Choosing moments to bound the energy of a seven-site cluster with eight bonds in the Hubbard model

The seven sites have one orbital each, and the eight bonds are 1–2–3–4–5–6, 1–4, 2–5 and 4–7. The Hamiltonian is H = −t Σ hᵢⱼ + U Σ nᵢ↑nᵢ↓, where hᵢⱼ = Σσ (c†ᵢσ cⱼσ + h.c.) hops along a bond. Here t = 1 and U = 4, so energies are in units of t.

E₀ is the lowest energy of this finite lattice model with four electrons. Which of 10 families of constraints raise a lower bound on it most?

Bounds are rounded outwards (lower ones down, upper ones up), and in the table of candidates, shares between 1.5% and 2% are rounded down. Unless stated otherwise, gaps and percentages come from the printed numbers.

The one-electron levels are ±2.623, ±0.844, ±0.639 and 0, so four free electrons close a shell below a gap of 0.205, at a total of −6.93. With the interaction, the best determinant found, which breaks spin symmetry with |n↑ − n↓| up to 0.72, gives E₀ ≤ −5.23715, and a Lanczos vector of spin 0 over 441 determinants gives E₀ ≤ −5.66145. Their difference, 0.42430, serves as the correlation energy.

A ground state makes the matrix ⟨A†B⟩ positive semidefinite for A, B in any list of operators, and has ⟨A†(Σnᵢ − 4)⟩ = 0, so the least ⟨H⟩ under these conditions is a lower bound. The first list has 1, cᵢσ, nᵢ, nᵢ↑nᵢ↓, cᵢ↑cᵢ↓, the spins Sᵢ and their adjoints. Averaging over spin rotations and the symmetry (1↔3) leaves 123 unknown moments, and the bound is −6.93419, which up to rounding is no better than dropping the interaction. No state has the optimal moments found. They make site 5 empty, single and double with probabilities p₀ = 0.064, p₁ = 0.936 and p₂ = 0.000, for which Cauchy–Schwarz limits √(⟨h₂₅⟩² + ⟨h₄₅⟩² + ⟨h₅₆⟩²) to √(8p₁)(√p₀ + √p₂) = 0.69, yet they have √(1.031² + 0.264² + 1.616²) = 1.93.

At site 2 the equations of motion are
  [c₂↑, H] = −c₁↑ − c₃↑ − c₅↑ + 4n₂↓c₂↑,
  [n₂↓c₂↑, H] = 4n₂↓c₂↑ − (n₂↓c₁↑ − S⁻₂c₁↓ + c†₁↓c₂↑c₂↓) − (n₂↓c₃↑ − S⁻₂c₃↓ + c†₃↓c₂↑c₂↓) − (n₂↓c₅↑ − S⁻₂c₅↓ + c†₅↓c₂↑c₂↓).
They suggest some of these 10 candidates, each taken together with adjoints, spin-rotated images and i ↔ j:
- Hubbard operators: nᵢ↓cᵢ↑ on the 7 sites
- bond hops: c†ᵢσ cⱼσ′ on the 8 bonds
- spin-dressed electrons: Sᶻᵢcⱼ↑ + S⁻ᵢcⱼ↓ on the 8 bonds
- charge-dressed electrons: nᵢcⱼ↑ on the 8 bonds
- pair-dressed holes: c†ⱼ↓cᵢ↑cᵢ↓ on the 8 bonds
- exchange operators: Sᵢ·Sⱼ on the 8 bonds
- spin-dressed Hubbard operators: Sᶻᵢ(nⱼ↓ − ½)cⱼ↑ + S⁻ᵢ(nⱼ↑ − ½)cⱼ↓ on the 8 bonds
- distant spin dressings: Sᶻᵢcₖ↑ + S⁻ᵢcₖ↓ on the 9 pairs i, k two bonds apart
- distant pairs: cᵢσ cₖσ′ on the 9 pairs i, k two bonds apart
- two-site density matrices: ρ ⪰ 0 on the 8 bonds

Each round tries every candidate left. The table gives the share of the remaining gap that it closes, and the best is kept. A row ends when its family is kept. We stop after six rounds. Figures for sets whose bounds aren't printed use unrounded values.

candidate | round 1 | round 2 | round 3 | round 4 | round 5 | round 6
Hubbard operators | 48%
bond hops | 37% | 33% | 1% | 4% | 6% | 15%
spin-dressed electrons | 0% | 74%
charge-dressed electrons | 6% | 54% | 22% | 16% | 24%
pair-dressed holes | 33% | 34% | 12% | 8% | 8% | 21%
exchange operators | 0% | 0% | 0% | 0.1% | 0.3% | 0.2%
spin-dressed Hubbard operators | 0% | 53% | 28% | 28%
distant spin dressings | 0% | 38% | 44%
distant pairs | 0% | 2% | 1% | 0% | 0% | 0%
two-site density matrices | 26% | 45% | 1.9% | 3% | 6% | 4%

round | added | moments | largest block | seconds for the kept set | E₀ ≥ | gap/correlation energy
1 | Hubbard operators | 170 | 12 | 0.06 | −6.31858 | 155%
2 | spin-dressed electrons | 336 | 24 | 0.1 | −5.83369 | 41%
3 | distant spin dressings | 606 | 37 | 0.4 | −5.75748 | 23%
4 | spin-dressed Hubbard operators | 916 | 49 | 0.8 | −5.73107 | 16%
5 | charge-dressed electrons | 1288 | 61 | 1.6 | −5.71456 | 13%
6 | pair-dressed holes | 1725 | 73 | 3.9 | −5.70334 | 9.9%

The spin-dressed electrons work together with the Hubbard operators: they raise the bound by under 0.001 in round 1, but by 0.48489 in round 2. Once the spin-dressed electrons are in, the gain from charge-dressed electrons falls from 0.352 to 0.039. Leaving one family out of the final set multiplies its gap by 6.0 (Hubbard operators), 2.3 (spin-dressed electrons), 1.98 (distant spin dressings), 1.34 (spin-dressed Hubbard operators), 1.54 (charge-dressed electrons) and 1.27 (pair-dressed holes).

Here are some uncertified moments of the optima found, beside the symmetry-averaged trial state's. Spin correlations are left out where the energy needn't fix them yet.

moment | round 1 | round 2 | round 6 | trial state
⟨n₁⟩ | 0.404 | 0.431 | 0.435 | 0.443
⟨n₂⟩ | 0.637 | 0.615 | 0.608 | 0.600
⟨n₄⟩ | 0.686 | 0.637 | 0.625 | 0.618
⟨n₅⟩ | 0.672 | 0.595 | 0.573 | 0.567
⟨n₆⟩ | 0.621 | 0.602 | 0.614 | 0.613
⟨n₁↑n₁↓⟩ | 0.007 | 0.011 | 0.013 | 0.014
⟨n₂↑n₂↓⟩ | 0.017 | 0.030 | 0.033 | 0.036
⟨n₄↑n₄↓⟩ | 0.025 | 0.045 | 0.048 | 0.048
⟨n₅↑n₅↓⟩ | 0.014 | 0.026 | 0.028 | 0.027
⟨n₆↑n₆↓⟩ | 0.002 | 0.004 | 0.004 | 0.004
⟨h₁₂⟩ | 0.860 | 0.825 | 0.835 | 0.832
⟨h₁₄⟩ | 0.718 | 0.764 | 0.755 | 0.770
⟨h₂₅⟩ | 0.705 | 0.745 | 0.711 | 0.729
⟨h₄₅⟩ | 0.568 | 0.547 | 0.550 | 0.501
⟨h₄₇⟩ | 1.040 | 0.924 | 0.905 | 0.890
⟨S₁·S₂⟩ | – | −0.090 | −0.094 | −0.098
⟨S₁·S₄⟩ | – | −0.079 | −0.074 | −0.078
⟨S₂·S₅⟩ | – | −0.117 | −0.097 | −0.112
⟨S₄·S₅⟩ | – | −0.073 | −0.058 | −0.059

The mean occupations per one-electron orbital, each rounded on its own, are:

level | round 1 | round 2 | round 6 | trial state
−2.623 | 1.929 | 1.902 | 1.889 | 1.884
−0.844 | 1.186 | 1.170 | 1.097 | 1.116
−0.639 | 0.879 | 0.788 | 0.858 | 0.829
0.000 | 0.000 | 0.026 | 0.040 | 0.044
0.639 | 0.003 | 0.067 | 0.054 | 0.058
0.844 | 0.002 | 0.030 | 0.037 | 0.043
2.623 | 0.001 | 0.017 | 0.025 | 0.027

With the multipliers checked in interval arithmetic, the families kept give −5.70334 ≤ E₀ ≤ −5.66145. For other values of U, here is the bracket with the first list and Hubbard operators, and the share of it that one more family closes.

U | −8 | −2 | 1 | 2 | 8 | 16
E₀ ≤ | −18.064 | −8.756 | −6.402 | −6.069 | −5.266 | −4.976
E₀ ≥ | −18.565 | −9.100 | −6.621 | −6.493 | −6.107 | −5.933
bond hops | 0% | 2% | 29% | 30% | 34% | 34%
spin-dressed electrons | 17% | 35% | 72% | 72% | 74% | 75%
charge-dressed electrons | 35% | 37% | 52% | 52% | 55% | 56%
pair-dressed holes | 15% | 11% | 33% | 35% | 27% | 17%
exchange operators | 0% | 0% | 0% | 0% | 0% | 0%
spin-dressed Hubbard operators | 6% | 7% | 43% | 47% | 59% | 65%
distant spin dressings | 14% | 19% | 49% | 45% | 28% | 19%
distant pairs | 0% | 0% | 0.1% | 1% | 2% | 1%
two-site density matrices | 6% | 12% | 41% | 43% | 47% | 46%